BC₂¹⁵⁺ as an unsymmetric line: a lower bound from the local energy of a Jastrow function, built term by term from a shortlist

Two electrons move around these fixed nuclei, with positions (x, y, z) in bohr:
  1: charge 5 at (0, 0, 0.037)
  2: charge 6 at (0, 0, 0.277)
  3: charge 6 at (0, 0, −0.299)
E is the ground-state energy. In atomic units, without the constant repulsion between the nuclei, H = −∇²/2 + V, where ∇ acts on the coordinates of both electrons, u is the distance between them, and V is 1/u plus the sum over electrons and nuclei of −(charge)/(distance). Write Δ for ∇².
A variational calculation with many Gaussians gives −104.787, a little above E (computed). The task is to prove a lower bound without a basis set.

Terms that are alike share a coefficient, and are written as sums:
  Σ is over all the nuclei
  Σ_A is over nucleus 1
  Σ_B is over nucleus 2
  Σ_C is over nucleus 3
  Σ_K is over the pair (1, 2), 0.24 apart
  Σ_L is over the pair (1, 3), 0.34 apart
  Σ_M is over the pair (2, 3), 0.58 apart
Inside a sum, a is an electron's distance from the first nucleus and b from the second. So |∇a| = 1 and Δa = 2/a, and c = ∇a·∇b is the cosine of the angle between the directions to the two nuclei. Also r² = x² + y² + z². A term for one electron stands for its sum over both.
Terms for both electrons depend on u and, inside a sum, on the electrons' distances a₁ and a₂ from the nucleus, on Hylleraas's coordinates s = a₁ + a₂ and t = a₁ − a₂, and on the scalar product h of their positions measured from it. In those terms p = a₁a₂, and c is instead h/p, the cosine of the angle between the electrons. Then
  |∇s|² = 2, |∇t|² = 2, |∇u|² = 2, |∇h|² = (s² + t²)/2, ∇s·∇t = 0, ∇s·∇u = s(1 − c)/u, ∇s·∇h = sc, ∇t·∇u = t(1 + c)/u, ∇t·∇h = −tc, ∇u·∇h = −u, Δs = 2s/p, Δt = −2t/p, Δu = 4/u, Δh = 0.

The local energy of φ = exp(−S) is
  W = Hφ/φ = V + ΔS/2 − |∇S|²/2.
For any state ψ, integration by parts gives ⟨ψ|H − W|ψ⟩ = ∫|∇ψ − ψ∇φ/φ|²/2 ≥ 0, so E ≥ inf W (Barta's inequality). Here S must be finite inside the region. It may have cusps, but no kink across a surface, which would add a delta function to W. W is concave in the coefficients of S, so optimizing them is a convex problem with one constraint for each configuration, and only a few constraints are active. Adding a multiple of f to S changes W at the rate Δf/2 − ∇S·∇f. It can raise the best bound by at most its coefficient times the sum of these rates, weighted by the active constraints' Lagrange multipliers. Limits are for ε → 0⁺. Where W diverges, the constraint is that its leading coefficient is not negative, and the rates are those of that coefficient. The rates use the printed coefficients. Multipliers and optimized values are only computed. The multipliers add up to 1, apart from those where W diverges, and negligible ones are left out. “Proved” means that W ≥ the bound was verified for all configurations by interval arithmetic on boxes, with 1/r as a coordinate far away, and with each pole bounded through its coefficient. In six dimensions that is costly, so only the last S is proved. To keep it affordable, the optimization holds the coefficient of each pole at a nucleus above 0.072, and that of 1/u above 0.15. The proved bound is rounded down, and the gaps and the final percentage come from the printed energies.

Start with S = α Σ_A(a) + β Σ_B(a) + γ Σ_C(a), a product of orbitals on all the nuclei. W's poles at the nuclei must not be negative, so α ≥ 5, β ≥ 6 and γ ≥ 6. But far away all the ∇a are parallel, so |∇S|² tends to at least 578, and the best bound is only −289. S needs each cusp only near its own nucleus.

The first new term comes from a scan of logarithms and reciprocals of sums over the nuclei, with constants sized from the charges and the variational calculation. Every candidate in turn is added, with all the coefficients roughly optimized, and one is picked by how much of the gap to the computed E it closes, with a penalty for its length. The other candidates shown are sampled afterwards, favouring those that gain, but leaving out any that beat it or nearly tie.

Round 1. About 170 candidates are tried for a term δf, including these:
  f = ln(Σ(exp(−6a))), for which, with m for the sum, ∇m = Σ((−6 exp(−6a))∇a), Δm = Σ((36 − 12/a) exp(−6a)) and Δf = Δm/m − |∇m|²/m².
  f = 1/Σ(1/(1 + a)), for which, with m for the sum, ∇m = Σ((−1/(1 + a)²)∇a), Δm = Σ(2/(1 + a)³ − 2/(a(1 + a)²)) and Δf = 2|∇m|²/m³ − Δm/m².
  f = ln(Σ(1/(1 + a))), for which, with m for the sum, ∇m = Σ((−1/(1 + a)²)∇a), Δm = Σ(2/(1 + a)³ − 2/(a(1 + a)²)) and Δf = Δm/m − |∇m|²/m².
  f = ln(Σ_A(exp(−12a)) + Σ_B(exp(−12a)) + 1.5 Σ_C(exp(−12a))).
  f = ln(1.5 Σ_A(exp(−8a)) + Σ_B(exp(−8a)) + Σ_C(exp(−8a))).
With all the coefficients optimized again:
  f | best δ | bound
  ln(Σ(exp(−6a))) | −1.0 | −109
  1/Σ(1/(1 + a)) | 60 | −113
  ln(Σ(1/(1 + a))) | −25 | −120
  ln(Σ_A(exp(−12a)) + Σ_B(exp(−12a)) + 1.5 Σ_C(exp(−12a))) | −0.41 | −119
  ln(1.5 Σ_A(exp(−8a)) + Σ_B(exp(−8a)) + Σ_C(exp(−8a))) | −0.71 | −111
Keep ln(Σ(exp(−6a))), so that S = α Σ_A(a) + β Σ_B(a) + γ Σ_C(a) + δ ln(Σ(exp(−6a))).
Refined further, the optimum has δ ≈ −1.02, γ ≈ 0.934, β ≈ 1.43 and α ≈ 0.594, and before rounding gives inf W ≈ −109.1 (computed), which leaves a gap of 4.3 to the computed E.
At the optimum, the active constraints are:
  (1) electron 1 at (0.15, 0, 0.11), 0.17 from nucleus 1; electron 2 at (−0.15, 0, 0.11), 0.17 from nucleus 1; u ≈ 0.30: multiplier 0.67
  (2) electron 1 at (0, 0, −0.38), 0.081 from nucleus 3; electron 2 at (0.09, 0, 0.13), 0.13 from nucleus 1; u ≈ 0.52: multiplier 0.24
  (3) electron 1 at (−0.01, 0, 0.37), 0.094 from nucleus 2; electron 2 at (0.1, 0, 0.01), 0.10 from nucleus 1; u ≈ 0.38: multiplier 0.09
  (4) electron 1 at (ε, 0, 0.037), on nucleus 1; electron 2 at (0.01, 0, 0.35), 0.074 from nucleus 2; u ≈ 0.31: εW → α − 4.38δ − 5 (to three digits), multiplier 0.74

Later terms often gain nothing until others are there, so a larger search, which is not shown, first makes a shortlist. From about 330 simple terms, sized in the same way, it adds many to S, picking each to reduce the mean square of W's shortfall below a goal near the computed E. It then drops the least useful of them until nine are left, and repeats the adding and dropping twice more.
The later rounds go back to the S of round 1, and only decide in what order to add these terms, and when to stop. Each optimizes roughly with every unused one, then fully with the three that look best, and keeps the best of those. Their pairs are tried too, and the best pair is kept instead if it does clearly better and none of the three gains much alone. Only then are the pairs shown, without near-ties. A few other terms are drawn at random for comparison. They are never kept, and are left out if they nearly tie with the best of the three, or beat it.

Round 2. The shortlist has nine candidates for a term ηf, and these look best:
  f = Σ_A(ln(0.1 + a²)), Δf = Σ_A(6/(0.1 + a²) − 4a²/(0.1 + a²)²).
  f = u/(0.5 + u), Δf = 4/(u(0.5 + u)) − 8/(0.5 + u)² + 4u/(0.5 + u)³.
  f = ln(30 Σ_A(exp(−8a)) + Σ_B(exp(−8a)) + Σ_C(exp(−8a))).
Others, for comparison:
  f = Σ_B(t²/(0.3 + s + u)), Δf = Σ_B(4/(0.3 + s + u) − 4t²/(p(0.3 + s + u)) − 4t²(2 + c)/(u(0.3 + s + u)²) − 2st²/(p(0.3 + s + u)²) + 4st²(1 − c)/(u(0.3 + s + u)³) + 8t²/(0.3 + s + u)³).
  f = ln(Σ_A(exp(−6a)) + Σ_B(exp(−6a)) + 10 Σ_C(exp(−6a))).
With all the coefficients optimized again:
  f | rates at (1), (2), (3), (4) | weighted sum | best η | bound
  Σ_A(ln(0.1 + a²)) | 9.0, −7.0, −5.4, 0 | 3.9 | 0.18 | −108.7
  u/(0.5 + u) | −6.8, −4.2, −6.0, 0 | −6.1 | −0.21 | −107.9
  ln(30 Σ_A(exp(−8a)) + Σ_B(exp(−8a)) + Σ_C(exp(−8a))) | 1.3, −0.52, 9.5, −7.9 | −4.2 | −0.20 | −108.4
  Σ_B(t²/(0.3 + s + u)) | 1.9, −5.0, 1.6, 0 | 0.22 | no gain (meaning under about 1% of what is left to gain)
  ln(Σ_A(exp(−6a)) + Σ_B(exp(−6a)) + 10 Σ_C(exp(−6a))) | 17, −21, 0.82, −2.3 | 4.7 | 0.043 | −108.9
Keep u/(0.5 + u), so that S = α Σ_A(a) + β Σ_B(a) + γ Σ_C(a) + δ ln(Σ(exp(−6a))) + ηu/(0.5 + u).
Refined further, the optimum has η ≈ −0.213, δ ≈ −1.04, γ ≈ 0.954, β ≈ 1.42 and α ≈ 0.547, and before rounding gives inf W ≈ −107.9 (computed), which leaves a gap of 3.1.
At the optimum, the active constraints are:
  (1) electron 1 at (0, 0, −0.41), 0.11 from nucleus 3; electron 2 at (0.1, 0, 0.13), 0.14 from nucleus 1; u ≈ 0.55: multiplier 0.38
  (2) electron 1 at (−0.14, 0, 0.12), 0.16 from nucleus 1; electron 2 at (0.14, 0, 0.12), 0.16 from nucleus 1; u ≈ 0.28: multiplier 0.28
  (3) electron 1 at (0.12, 0, −0.04), 0.14 from nucleus 1; electron 2 at (0.1, 0, 0.16), 0.15 from nucleus 2; u ≈ 0.20: multiplier 0.19
  (4) electron 1 at (0.09, 0, 0.08), 0.10 from nucleus 1; electron 2 at (0.02, 0, 0.39), 0.11 from nucleus 2; u ≈ 0.32: multiplier 0.1
  (5) electron 1 at (0.08, 0, 0.06), 0.083 from nucleus 1; electron 2 at (0.14, 0, 0.19), 0.16 from nucleus 2; u ≈ 0.14: multiplier 0.05
  (6) electron 1 at (0.004, 0, 0.048), 0.012 from nucleus 1; electron 2 at (0.004 + 0.2ε, −0.8ε, 0.048 + 0.6ε), 0.012 from nucleus 1; u → 0: εW → 3.92η + 0.981 (to three digits), multiplier 0.53

Round 3. The shortlist has eight candidates for a term ζf, and these look best:
  f = Σ_M(ln(a + b)), Δf = Σ_M(2/(a(a + b)) + 2/(b(a + b)) − 2(1 + c)/(a + b)²).
  f = ln(30 Σ_A(exp(−8a)) + Σ_B(exp(−8a)) + Σ_C(exp(−8a))).
  f = Σ_A(ln(0.1 + a²)).
Others, for comparison:
  f = ln(Σ_A(exp(−12a)) + Σ_B(exp(−12a)) + 10 Σ_C(exp(−12a))).
  f = ln(0.1 Σ_A(exp(−5a)) + Σ_B(exp(−5a)) + Σ_C(exp(−5a))).
  f = Σ_A(t²u/(0.2 + s)²), Δf = Σ_A(4t²(2 + c)/(u(0.2 + s)²) + 4u/(0.2 + s)² − 4t²u/(p(0.2 + s)²) + 4st²(c − 1)/(u(0.2 + s)³) − 4st²u/(p(0.2 + s)³) + 12t²u/(0.2 + s)⁴).
With all the coefficients optimized again:
  f | rates at (1), (2), (3), (4), (5), (6) | weighted sum | best ζ | bound
  Σ_M(ln(a + b)) | −7.7, 0.41, 8.1, −7.4, 5.0, 0 | −1.8 | −0.16 | −107.8
  ln(30 Σ_A(exp(−8a)) + Σ_B(exp(−8a)) + Σ_C(exp(−8a))) | 15, −7.6, −28, 3.7, −47, 0 | −3.7 | −0.16 | −107.4
  Σ_A(ln(0.1 + a²)) | −8.8, 12, 20, −3.7, 21, 0 | 4.5 | 0.10 | −107.6
  ln(Σ_A(exp(−12a)) + Σ_B(exp(−12a)) + 10 Σ_C(exp(−12a))) | 10, 51, 24, −6.0, −3.8, 0 | 22 | 0.029 | −107.6
  ln(0.1 Σ_A(exp(−5a)) + Σ_B(exp(−5a)) + Σ_C(exp(−5a))) | −2.7, 6.4, −4.7, 1.0, −2.5, 0 | −0.15 | no gain
  Σ_A(t²u/(0.2 + s)²) | −3.6, 2.0, 1.6, −1.1, 2.7, 0 | −0.48 | no gain
Keep ln(30 Σ_A(exp(−8a)) + Σ_B(exp(−8a)) + Σ_C(exp(−8a))), so that S = α Σ_A(a) + β Σ_B(a) + γ Σ_C(a) + δ ln(Σ(exp(−6a))) + ηu/(0.5 + u) + ζ ln(30 Σ_A(exp(−8a)) + Σ_B(exp(−8a)) + Σ_C(exp(−8a))).
Refined further, the optimum has ζ ≈ −0.158, η ≈ −0.213, δ ≈ −0.959, γ ≈ 0.951, β ≈ 1.57 and α ≈ −0.387, and before rounding gives inf W ≈ −107.39 (computed), which leaves a gap of 2.6.
At the optimum, the active constraints are:
  (1) electron 1 at (0.115, 0.001, −0.02), 0.13 from nucleus 1; electron 2 at (0.13, 0, 0.253), 0.13 from nucleus 2; u ≈ 0.27: multiplier 0.5
  (2) electron 1 at (0.113, 0, 0.31), 0.12 from nucleus 2; electron 2 at (0.112, 0.001, −0.012), 0.12 from nucleus 1; u ≈ 0.32: multiplier 0.47
  (3) electron 1 at (0.01, 0, −0.41), 0.11 from nucleus 3; electron 2 at (0.12, 0, 0.16), 0.17 from nuclei 1 and 2; u ≈ 0.58: multiplier 0.03
  (4) electron 1 at (ε, 0, 0.037), on nucleus 1; electron 2 at (0.16, 0, −0.09), 0.20 from nucleus 1; u ≈ 0.20: εW → α − 4.38δ − 7.94ζ − 5 (to three digits), multiplier 0.78
  (5) electron 1 at (0.004, 0, 0.048), 0.012 from nucleus 1; electron 2 at (0.004 + 0.2ε, −0.8ε, 0.048 + 0.6ε), 0.012 from nucleus 1; u → 0: εW → 3.92η + 0.981 (to three digits), multiplier 0.3

Round 4. The shortlist has seven candidates for a term κf, and these look best:
  f = ln(Σ_A(exp(−12a)) + 0.03 Σ_B(exp(−12a)) + Σ_C(exp(−12a))).
  f = Σ(t²/(0.5 + u)²), Δf = Σ(4/(0.5 + u)² − 4t²/(p(0.5 + u)²) − 8t²(2 + c)/(u(0.5 + u)³) + 12t²/(0.5 + u)⁴).
  f = Σ_M(ln(a + b)).
Others, for comparison:
  f = Σ_K(ln(0.1 + (a − b)²)), Δf = Σ_K(4(a − b)/(a(0.1 + (a − b)²)) − 4(a − b)/(b(0.1 + (a − b)²)) + 4(1 − c)/(0.1 + (a − b)²) + 8(a − b)²(c − 1)/(0.1 + (a − b)²)²).
  f = Σ_K(ln(0.03 + (a − b)²)), Δf = Σ_K(4(a − b)/(a(0.03 + (a − b)²)) − 4(a − b)/(b(0.03 + (a − b)²)) + 4(1 − c)/(0.03 + (a − b)²) + 8(a − b)²(c − 1)/(0.03 + (a − b)²)²).
  f = Σ_C(ln(0.1 + a²)), Δf = Σ_C(6/(0.1 + a²) − 4a²/(0.1 + a²)²).
With all the coefficients optimized again:
  f | rates at (1), (2), (3), (4), (5) | weighted sum | best κ | bound
  ln(Σ_A(exp(−12a)) + 0.03 Σ_B(exp(−12a)) + Σ_C(exp(−12a))) | 16, 27, −7.7, −12, 0 | 11 | 0.021 | −107.26
  Σ(t²/(0.5 + u)²) | −3.3, −5.0, −2.6, −0.82, 0 | −4.7 | −0.045 | −107.27
  Σ_M(ln(a + b)) | −0.36, −4.1, −10, 0, 0 | −2.4 | −0.22 | −106.93
  Σ_K(ln(0.1 + (a − b)²)) | −3.0, −15, 18, −3.0, 0 | −10 | −0.022 | −107.28
  Σ_K(ln(0.03 + (a − b)²)) | −21, −42, 62, −5.5, 0 | −33 | −0.0071 | −107.24
  Σ_C(ln(0.1 + a²)) | 3.8, −1.6, 5.4, 0, 0 | 1.3 | 0.069 | −107.35
Keep Σ_M(ln(a + b)), so that S = α Σ_A(a) + β Σ_B(a) + γ Σ_C(a) + δ ln(Σ(exp(−6a))) + ηu/(0.5 + u) + ζ ln(30 Σ_A(exp(−8a)) + Σ_B(exp(−8a)) + Σ_C(exp(−8a))) + κ Σ_M(ln(a + b)).
Refined further, the optimum has κ ≈ −0.217, ζ ≈ −0.289, η ≈ −0.213, δ ≈ −0.91, γ ≈ 1.32, β ≈ 1.91 and α ≈ −1.21, and before rounding gives inf W ≈ −106.93 (computed), which leaves a gap of 2.1.
At the optimum, the active constraints are:
  (1) electron 1 at (0.106, 0, 0.265), 0.11 from nucleus 2; electron 2 at (0.095, 0.002, −0.035), 0.12 from nucleus 1; u ≈ 0.30: multiplier 0.626
  (2) electron 1 at (0.09, 0, 0.17), 0.14 from nucleus 2; electron 2 at (0.04, 0, −0.56), 0.26 from nucleus 3; u ≈ 0.73: multiplier 0.25
  (3) electron 1 at (0.09, 0, −0.01), 0.10 from nucleus 1; electron 2 at (0.1, 0, 0.38), 0.14 from nucleus 2; u ≈ 0.39: multiplier 0.12
  (4) electron 1 at (0.1, 0, 0.06), 0.10 from nucleus 1; electron 2 at (0.1, 0, 0.42), 0.17 from nucleus 2; u ≈ 0.36: multiplier 0.004
  (5) electron 1 at (ε, 0, 0.037), on nucleus 1; electron 2 at (0.06, 0, 0.51), 0.24 from nucleus 2; u ≈ 0.48: εW → α − 4.38δ − 7.94ζ − 5 (to three digits), multiplier 0.46
  (6) electron 1 at (0.004, 0, 0.048), 0.012 from nucleus 1; electron 2 at (0.004 + 0.2ε, −0.8ε, 0.048 + 0.6ε), 0.012 from nucleus 1; u → 0: εW → 3.92η + 0.981 (to three digits), multiplier 0.46

Round 5. The shortlist has six candidates for a term νf, and these look best:
  f = Σ_A(ln(0.1 + a²)).
  f = Σ(t²/(0.5 + u)²).
  f = ln(Σ_A(exp(−8a)) + 5 Σ_B(exp(−8a)) + Σ_C(exp(−8a))).
Another, for comparison:
  f = Σ_B(u³/(0.2 + s)³), Δf = Σ_B(24u/(0.2 + s)³ − 18su(1 − c)/(0.2 + s)⁴ − 6su³/(p(0.2 + s)⁴) + 24u³/(0.2 + s)⁵).
With all the coefficients optimized again:
  f | rates at (1), (2), (3), (4), (5), (6) | weighted sum | best ν | bound
  Σ_A(ln(0.1 + a²)) | 10, −9.2, −3.5, −5.5, 0, 0 | 3.5 | 0.10 | −106.74
  Σ(t²/(0.5 + u)²) | −6.1, −7.0, −8.2, −9.5, −1.0, 0 | −7.1 | −0.057 | −106.70
  ln(Σ_A(exp(−8a)) + 5 Σ_B(exp(−8a)) + Σ_C(exp(−8a))) | −17, 23, 13, 22, −4.4, 0 | −5.3 | −0.041 | −106.87
  Σ_B(u³/(0.2 + s)³) | 6.2, −1.1, −3.7, −1.0, 0, 0 | 3.2 | 0.0091 | −106.91
Keep Σ(t²/(0.5 + u)²), so that S = α Σ_A(a) + β Σ_B(a) + γ Σ_C(a) + δ ln(Σ(exp(−6a))) + ηu/(0.5 + u) + ζ ln(30 Σ_A(exp(−8a)) + Σ_B(exp(−8a)) + Σ_C(exp(−8a))) + κ Σ_M(ln(a + b)) + ν Σ(t²/(0.5 + u)²).
Refined further, the optimum has ν ≈ −0.0572, κ ≈ −0.249, ζ ≈ −0.286, η ≈ −0.213, δ ≈ −0.905, γ ≈ 1.33, β ≈ 1.95 and α ≈ −1.16, and before rounding gives inf W ≈ −106.7 (computed), which leaves a gap of 1.9.
At the optimum, the active constraints are:
  (1) electron 1 at (−0.105, 0, 0.216), 0.12 from nucleus 2; electron 2 at (0.099, 0.003, −0.047), 0.13 from nucleus 1; u ≈ 0.33: multiplier 0.38
  (2) electron 1 at (0.09, 0, 0.22), 0.11 from nucleus 2; electron 2 at (0.11, 0, −0.03), 0.13 from nucleus 1; u ≈ 0.25: multiplier 0.34
  (3) electron 1 at (0.11, 0, 0.34), 0.13 from nucleus 2; electron 2 at (−0.01, 0, −0.54), 0.24 from nucleus 3; u ≈ 0.89: multiplier 0.28
  (4) electron 1 at (ε, 0, 0.037), on nucleus 1; electron 2 at (1/ε, 0, −0.1/ε), far away: εW → α − 4.38δ − 7.94ζ − 5 (to three digits), multiplier 0.84
  (5) electron 1 at (0.004, 0, 0.048), 0.012 from nucleus 1; electron 2 at (0.004 + 0.2ε, −0.8ε, 0.048 + 0.6ε), 0.012 from nucleus 1; u → 0: εW → 3.92η + 0.981 (to three digits), multiplier 0.53

Round 6. The shortlist has five candidates for a term τf, and these look best:
  f = Σ(u³/(1 + s)³), Δf = Σ(24u/(1 + s)³ − 18su(1 − c)/(1 + s)⁴ − 6su³/(p(1 + s)⁴) + 24u³/(1 + s)⁵).
  f = ln(Σ_A(exp(−8a)) + 5 Σ_B(exp(−8a)) + Σ_C(exp(−8a))).
  f = Σ_A(ln(0.1 + a²)).
Others, for comparison:
  f = Σ_L(a/(0.05 + b)), Δf = Σ_L(2/(a(0.05 + b)) − 2a/(b(0.05 + b)²) − 2c/(0.05 + b)² + 2a/(0.05 + b)³).
  f = Σ_C(a²/(0.5 + a)), Δf = Σ_C(6/(0.5 + a) − 6a/(0.5 + a)² + 2a²/(0.5 + a)³).
With all the coefficients optimized again:
  f | rates at (1), (2), (3), (4), (5) | weighted sum | best τ | bound
  Σ(u³/(1 + s)³) | −0.17, 1.9, −8.8, 0, 0 | −1.9 | −0.15 | −106.51
  ln(Σ_A(exp(−8a)) + 5 Σ_B(exp(−8a)) + Σ_C(exp(−8a))) | −17, −25, 49, −4.4, 0 | −4.9 | −0.079 | −106.45
  Σ_A(ln(0.1 + a²)) | 17, 18, −36, 0, 0 | 2.5 | 0.12 | −106.52
  Σ_L(a/(0.05 + b)) | 8.4, 7.2, 17, 2.6, 0 | 13 | 0.0018 | −106.68
  Σ_C(a²/(0.5 + a)) | 3.2, 3.0, −6.5, 0, 0 | 0.42 | 0.20 | −106.64
Keep ln(Σ_A(exp(−8a)) + 5 Σ_B(exp(−8a)) + Σ_C(exp(−8a))), so that S = α Σ_A(a) + β Σ_B(a) + γ Σ_C(a) + δ ln(Σ(exp(−6a))) + ηu/(0.5 + u) + ζ ln(30 Σ_A(exp(−8a)) + Σ_B(exp(−8a)) + Σ_C(exp(−8a))) + κ Σ_M(ln(a + b)) + ν Σ(t²/(0.5 + u)²) + τ ln(Σ_A(exp(−8a)) + 5 Σ_B(exp(−8a)) + Σ_C(exp(−8a))).
Refined further, the optimum has τ ≈ −0.0759, ν ≈ −0.077, κ ≈ −0.318, ζ ≈ −0.36, η ≈ −0.213, δ ≈ −0.778, γ ≈ 1.43, β ≈ 1.93 and α ≈ −1.53, and before rounding gives inf W ≈ −106.45 (computed), which leaves a gap of 1.7.
At the optimum, the active constraints are:
  (1) electron 1 at (−0.12, 0, 0.322), 0.13 from nucleus 2; electron 2 at (0.102, 0.004, −0.07), 0.15 from nucleus 1; u ≈ 0.45: multiplier 0.59
  (2) electron 1 at (−0.11, 0, 0.12), 0.14 from nucleus 1; electron 2 at (0.09, 0, −0.08), 0.15 from nucleus 1; u ≈ 0.28: multiplier 0.16
  (3) electron 1 at (0.07, 0, 0.22), 0.090 from nucleus 2; electron 2 at (0.08, 0, 0.07), 0.087 from nucleus 1; u ≈ 0.15: multiplier 0.14
  (4) electron 1 at (0.06, 0, 0.41), 0.15 from nucleus 2; electron 2 at (−0.03, 0, −0.74), 0.44 from nucleus 3; u ≈ 1.2: multiplier 0.11
  (5) electron 1 at (ε, 0, 0.037), on nucleus 1; electron 2 at (1/ε, 0, −0.1/ε), far away: εW → α − 4.38δ − 7.94ζ − 4.44τ − 5 (to three digits), multiplier 0.7
  (6) electron 1 at (0.004, 0, 0.048), 0.012 from nucleus 1; electron 2 at (0.004 + 0.2ε, −0.8ε, 0.048 + 0.6ε), 0.012 from nucleus 1; u → 0: εW → 3.92η + 0.981 (to three digits), multiplier 0.64

Round 7. The shortlist has four candidates for a term ξf, and these look best:
  f = Σ(u³/(1 + s)³).
  f = Σ_A(ln(0.1 + a²)).
  f = ln(Σ_A(exp(−12a)) + 0.03 Σ_B(exp(−12a)) + Σ_C(exp(−12a))).
Others, for comparison:
  f = Σ_A(t⁴/(0.3 + s)⁴), Δf = Σ_A(24t²/(0.3 + s)⁴ − 8t⁴/(p(0.3 + s)⁴) − 8st⁴/(p(0.3 + s)⁵) + 40t⁴/(0.3 + s)⁶).
  f = ln(Σ(1/(0.05 + a²))), for which, with m for the sum, ∇m = Σ((−2a/(0.05 + a²)²)∇a), Δm = Σ(8a²/(0.05 + a²)³ − 6/(0.05 + a²)²) and Δf = Δm/m − |∇m|²/m².
  f = Σ_L(a/(0.05 + b)).
With all the coefficients optimized again:
  f | rates at (1), (2), (3), (4), (5), (6) | weighted sum | best ξ | bound
  Σ(u³/(1 + s)³) | −2.5, 0.46, 1.8, −11, 0, 0 | −2.4 | −0.077 | −106.31
  Σ_A(ln(0.1 + a²)) | −3.2, 22, 30, −40, 0, 0 | 1.4 | 0.085 | −106.36
  ln(Σ_A(exp(−12a)) + 0.03 Σ_B(exp(−12a)) + Σ_C(exp(−12a))) | 52, −22, −96, 150, −12, 0 | 22 | 0.020 | −106.20
  Σ_A(t⁴/(0.3 + s)⁴) | 0.77, 0.0098, 1.1, 0.61, 0, 0 | 0.68 | no gain
  ln(Σ(1/(0.05 + a²))) | −1.4, −15, −37, 37, 0, 0 | −4.3 | −0.025 | −106.37
  Σ_L(a/(0.05 + b)) | 3.2, 13, 15, 4.5, 2.6, 0 | 8.4 | 0.0024 | −106.43
Keep ln(Σ_A(exp(−12a)) + 0.03 Σ_B(exp(−12a)) + Σ_C(exp(−12a))), so that S = α Σ_A(a) + β Σ_B(a) + γ Σ_C(a) + δ ln(Σ(exp(−6a))) + ηu/(0.5 + u) + ζ ln(30 Σ_A(exp(−8a)) + Σ_B(exp(−8a)) + Σ_C(exp(−8a))) + κ Σ_M(ln(a + b)) + ν Σ(t²/(0.5 + u)²) + τ ln(Σ_A(exp(−8a)) + 5 Σ_B(exp(−8a)) + Σ_C(exp(−8a))) + ξ ln(Σ_A(exp(−12a)) + 0.03 Σ_B(exp(−12a)) + Σ_C(exp(−12a))).
Refined further, the optimum has ξ ≈ 0.0197, τ ≈ −0.0759, ν ≈ −0.0658, κ ≈ −0.3, ζ ≈ −0.407, η ≈ −0.213, δ ≈ −0.781, γ ≈ 1.35, β ≈ 1.9 and α ≈ −1.65, and before rounding gives inf W ≈ −106.2 (computed), which leaves a gap of 1.4.
At the optimum, the active constraints with the largest multipliers, apart from those where W diverges, are:
  (1) electron 1 at (0.12, 0, −0.01), 0.13 from nucleus 1; electron 2 at (−0.12, 0, 0.38), 0.16 from nucleus 2; u ≈ 0.46: multiplier 0.42
  (2) electron 1 at (0.083, 0, 0.229), 0.096 from nucleus 2; electron 2 at (0.1, 0, 0.054), 0.10 from nucleus 1; u ≈ 0.18: multiplier 0.27
  (3) electron 1 at (0.13, 0, 0), 0.14 from nucleus 1; electron 2 at (−0.12, 0, 0.12), 0.15 from nucleus 1; u ≈ 0.28: multiplier 0.12
  (4) electron 1 at (−0.09, 0, 0.38), 0.14 from nucleus 2; electron 2 at (0.15, 0, −0.5), 0.25 from nucleus 3; u ≈ 0.91: multiplier 0.09

Round 8. The shortlist has three candidates for a term θf:
  f = Σ(u³/(1 + s)³).
  f = Σ(t²u/(0.2 + s)³), Δf = Σ(4t²(2 + c)/(u(0.2 + s)³) + 4u/(0.2 + s)³ − 4t²u/(p(0.2 + s)³) + 6st²(c − 1)/(u(0.2 + s)⁴) − 6st²u/(p(0.2 + s)⁴) + 24t²u/(0.2 + s)⁵).
  f = Σ_A(ln(0.1 + a²)).
Others, for comparison:
  f = Σ(u/(0.3 + s)²), Δf = Σ(4/(u(0.3 + s)²) − 4s(1 − c)/(u(0.3 + s)³) − 4su/(p(0.3 + s)³) + 12u/(0.3 + s)⁴).
  f = Σ_L(1/(a² + b²)), Δf = Σ_L(−12/(a² + b²)² + 8a²/(a² + b²)³ + 8b²/(a² + b²)³ + 16abc/(a² + b²)³).
  f = Σ_A(u²/(0.2 + s + u)²), Δf = Σ_A(12/(0.2 + s + u)² − 8s(1 − c)/(0.2 + s + u)³ − 24u/(0.2 + s + u)³ − 4su²/(p(0.2 + s + u)³) + 12su(1 − c)/(0.2 + s + u)⁴ + 24u²/(0.2 + s + u)⁴).
With all the coefficients optimized again:
  f | best θ | bound
  Σ(u³/(1 + s)³) | −0.094 | −106.13
  Σ(t²u/(0.2 + s)³) | 0.022 | −106.12
  Σ_A(ln(0.1 + a²)) | 0.11 | −105.91
  Σ(u/(0.3 + s)²) | no gain
  Σ_L(1/(a² + b²)) | no gain
  Σ_A(u²/(0.2 + s + u)²) | no gain
Keep Σ_A(ln(0.1 + a²)), so that S = α Σ_A(a) + β Σ_B(a) + γ Σ_C(a) + δ ln(Σ(exp(−6a))) + ηu/(0.5 + u) + ζ ln(30 Σ_A(exp(−8a)) + Σ_B(exp(−8a)) + Σ_C(exp(−8a))) + κ Σ_M(ln(a + b)) + ν Σ(t²/(0.5 + u)²) + τ ln(Σ_A(exp(−8a)) + 5 Σ_B(exp(−8a)) + Σ_C(exp(−8a))) + ξ ln(Σ_A(exp(−12a)) + 0.03 Σ_B(exp(−12a)) + Σ_C(exp(−12a))) + θ Σ_A(ln(0.1 + a²)).
Refined further, the optimum has θ ≈ 0.113, ξ ≈ 0.0257, τ ≈ −0.0738, ν ≈ −0.0493, κ ≈ −0.327, ζ ≈ −0.327, η ≈ −0.213, δ ≈ −0.853, γ ≈ 1.2, β ≈ 1.68 and α ≈ −1.29, and before rounding gives inf W ≈ −105.91 (computed), which leaves a gap of 1.1.
At the optimum, the active constraints with the largest multipliers, apart from those where W diverges, are:
  (1) electron 1 at (−0.08, 0, 0.41), 0.16 from nucleus 2; electron 2 at (0.17, 0, −0.05), 0.19 from nucleus 1; u ≈ 0.52: multiplier 0.43
  (2) electron 1 at (−0.09, 0, 0.17), 0.14 from nucleus 2; electron 2 at (0.16, 0, −0.07), 0.19 from nucleus 1; u ≈ 0.35: multiplier 0.4
  (3) electron 1 at (0.01, 0, −0.25), 0.050 from nucleus 3; electron 2 at (0.08, 0, 0.14), 0.13 from nucleus 1; u ≈ 0.40: multiplier 0.09
  (4) electron 1 at (−0.03, 0, 0.41), 0.14 from nucleus 2; electron 2 at (0.14, 0, −0.42), 0.19 from nucleus 3; u ≈ 0.85: multiplier 0.04

Round 9. The shortlist has two candidates for a term ωf:
  f = Σ(u³/(1 + s)³).
  f = Σ(t²u/(0.2 + s)³).
With all the coefficients optimized again:
  f | best ω | bound
  Σ(u³/(1 + s)³) | −0.050 | −105.847
  Σ(t²u/(0.2 + s)³) | 0.026 | −105.846
One pair, as ωf + σg:
  f | g | best ω, σ | bound
  Σ(t²u/(0.2 + s)³) | Σ(u³/(1 + s)³) | 0.031, −0.096 | −105.70
Keep Σ(t²u/(0.2 + s)³) and Σ(u³/(1 + s)³), so that S = α Σ_A(a) + β Σ_B(a) + γ Σ_C(a) + δ ln(Σ(exp(−6a))) + ηu/(0.5 + u) + ζ ln(30 Σ_A(exp(−8a)) + Σ_B(exp(−8a)) + Σ_C(exp(−8a))) + κ Σ_M(ln(a + b)) + ν Σ(t²/(0.5 + u)²) + τ ln(Σ_A(exp(−8a)) + 5 Σ_B(exp(−8a)) + Σ_C(exp(−8a))) + ξ ln(Σ_A(exp(−12a)) + 0.03 Σ_B(exp(−12a)) + Σ_C(exp(−12a))) + θ Σ_A(ln(0.1 + a²)) + ω Σ(t²u/(0.2 + s)³) + σ Σ(u³/(1 + s)³).
Refined further, the optimum has σ ≈ −0.0987, ω ≈ 0.0309, θ ≈ 0.0657, ξ ≈ 0.0182, τ ≈ −0.0786, ν ≈ −0.0868, κ ≈ −0.362, ζ ≈ −0.351, η ≈ −0.213, δ ≈ −0.804, γ ≈ 1.35, β ≈ 1.85 and α ≈ −1.37, and before rounding gives inf W ≈ −105.7 (computed), which leaves a gap of 0.91.

With the coefficients rounded one at a time, optimizing the rest again, and with room left for the interval arithmetic,
  S = −1.445 Σ_A(a) + 1.824 Σ_B(a) + 1.35 Σ_C(a) − 0.809 ln(Σ(exp(−6a))) − 0.21u/(0.5 + u) − 0.36 ln(30 Σ_A(exp(−8a)) + Σ_B(exp(−8a)) + Σ_C(exp(−8a))) − 0.36 Σ_M(ln(a + b)) − 0.08 Σ(t²/(0.5 + u)²) − 0.08 ln(Σ_A(exp(−8a)) + 5 Σ_B(exp(−8a)) + Σ_C(exp(−8a))) + 0.02 ln(Σ_A(exp(−12a)) + 0.03 Σ_B(exp(−12a)) + Σ_C(exp(−12a))) + 0.07 Σ_A(ln(0.1 + a²)) + 0.03 Σ(t²u/(0.2 + s)³) − 0.1 Σ(u³/(1 + s)³)
is proved to give E ≥ −106.01. Less room was tried first, but a trial run of the proof failed or looked too costly. Without the electrons' repulsion the energy would be −108.77 (computed), so the bound recovers about 69% of what the repulsion adds.